Proving the ground-state spin of a seven-site cluster with 11 bonds as the repulsion varies

The seven sites have one orbital each, and the 11 bonds are 1–2–…–7, 1–4, 1–6, 2–5, 3–6 and 4–7. The Hamiltonian is H = −t Σ hᵢⱼ + U Σ nᵢ↑nᵢ↓ + V Σ (nᵢ − 1)(nⱼ − 1), where hᵢⱼ = Σσ (c†ᵢσ cⱼσ + h.c.) hops along a bond. Here t = 1 and V = 3 on the bonds, so energies are in units of t.

E(S) is the finite model's lowest energy with six electrons and total spin S. Which spin is lowest at each point of 6 ≤ U ≤ 24?

Lower bounds are rounded down, intervals where the spin is proved are rounded inwards, and those that contain a crossing outwards. Percentages come from the printed intervals.

The one-electron levels are ±3.229, ±0.759 and 0 (three times), so six free electrons leave an open shell, with two in the three orbitals at 0. Values on a grid prove nothing in between, but each E is a minimum of functions linear in U, and so is concave. It therefore lies above the chord through any two lower bounds, between their points, and below the straight line ⟨H(U)⟩ of any one trial state, whose slope is that state's number of doubly occupied sites. The lower bounds below come from verified Cholesky factorizations (the numbers of multiplets are 490 for S = 0, 588 for S = 1 and 140 for S = 2; 1.3 s in all), and the lines from the lowest state at each point, rounded upwards.

U | E(0) ≥ | line above E(0) | E(1) ≥ | line above E(1) | E(2) ≥ | line above E(2) | other spins ≥
6 | −16.9797 | −33.9515 + 2.8287U | −8.6335 | −18.9741 + 1.7235U | −5.5557 | −8.5147 + 0.4932U | −3.2287
10.5 | −4.7855 | −30.651 + 2.4634U | −4.2667 | −6.7816 + 0.2396U | −4.1437 | −5.9775 + 0.1747U | −3.2287
11 | −4.1479 | −6.2625 + 0.1923U | −4.1538 | −6.4962 + 0.213U | −4.0614 | −5.7663 + 0.155U | −3.2287
12 | −3.9707 | −5.928 + 0.1632U | −3.9889 | −5.5014 + 0.1261U | −3.9232 | −5.4001 + 0.1231U | −3.2287
13.8 | −3.7150 | −5.4173 + 0.1234U | −3.7961 | −5.0495 + 0.0909U | −3.7397 | −4.8982 + 0.084U | −3.2287
16 | −3.4824 | −4.9284 + 0.0904U | −3.6284 | −4.6497 + 0.0639U | −3.5891 | −4.477 + 0.0555U | −3.2287
18 | −3.3256 | −4.3723 + 0.0582U | −3.5174 | −4.3843 + 0.0482U | −3.4952 | −4.2075 + 0.0396U | −3.2287
20 | −3.2246 | −4.1009 + 0.0439U | −3.4324 | −4.1819 + 0.0375U | −3.4274 | −4.0037 + 0.0289U | −3.2287
21 | −3.1835 | −3.9933 + 0.0386U | −3.3971 | −4.0981 + 0.0334U | −3.4007 | −3.9189 + 0.0247U | −3.2287
24 | −3.0858 | −3.7456 + 0.0275U | −3.3114 | −3.8969 + 0.0244U | −3.3413 | −3.7172 + 0.0157U | −3.2287

The lines above E(0) from U = 6 and 10.5 meet at U ≈ 9.03504, at a height of −8.3941. The nearest rival chord, under E(1), is at −5.6883 there and clears both ends too, so S = 0 on that whole interval. Between U = 10.5 and 11, the chord under E(1) minus the line −30.651 + 2.4634U above E(0) goes from 0.5186 to −0.6002, which gives S = 0 from 10.5 up to 10.73. Between U = 20 and 21, the chord under E(2) minus the line −4.1819 + 0.0375U above E(1) goes from 0.0045 to −0.0063, which gives S = 1 from 20 up to 20.41. Between U = 21 and 20, the chord under E(1) minus the line −3.9189 + 0.0247U above E(2) goes from 0.0031 to −0.0075, which gives S = 2 from 21 down to 20.71. The points were chosen one at a time, each near the middle of a long stretch that was still open. Using every interval's chords and the lines from its two ends, they decide this much:

point added | proved | share of the range left open
6 and 24 | S = 0 on (6, 9.29); S = 2 on (23.9, 24) | 81%
16 | S = 0 on (6, 9.58); S = 1 on (15.89, 17.16); S = 2 on (22.79, 24) | 66%
12 | S = 0 on (6, 10.06); S = 1 on (12, 13.52) and (14.06, 17.16); S = 2 on (22.79, 24) | 45%
20 | S = 0 on (6, 10.06); S = 1 on (12, 13.52), (14.06, 17.62) and (18.47, 20.28); S = 2 on (22.01, 24) | 28%
11 | S = 0 on (6, 10.31); S = 1 on (11, 11.14), (11.66, 13.52), (14.06, 17.62) and (18.47, 20.28); S = 2 on (22.01, 24) | 24%
21 | S = 0 on (6, 10.31); S = 1 on (11, 11.14), (11.66, 13.52), (14.06, 17.62) and (18.47, 20.41); S = 2 on (20.71, 24) | 16%
18 | S = 0 on (6, 10.31); S = 1 on (11, 11.14), (11.66, 13.52) and (14.06, 20.41); S = 2 on (20.71, 24) | 11%
10.5 | S = 0 on (6, 10.73); S = 1 on (11, 11.14), (11.66, 13.52) and (14.06, 20.41); S = 2 on (20.71, 24) | 9.1%
13.8 | S = 0 on (6, 10.73); S = 1 on (11, 11.14) and (11.66, 20.41); S = 2 on (20.71, 24) | 6.1%

The singlet and the triplet cross somewhere in 10.73 ≤ U ≤ 11.00. The triplet and the quintet cross somewhere in 20.41 ≤ U ≤ 20.71. At U = 21 their lines' slopes are 0.0334 and 0.0247, so raising U favours the quintet.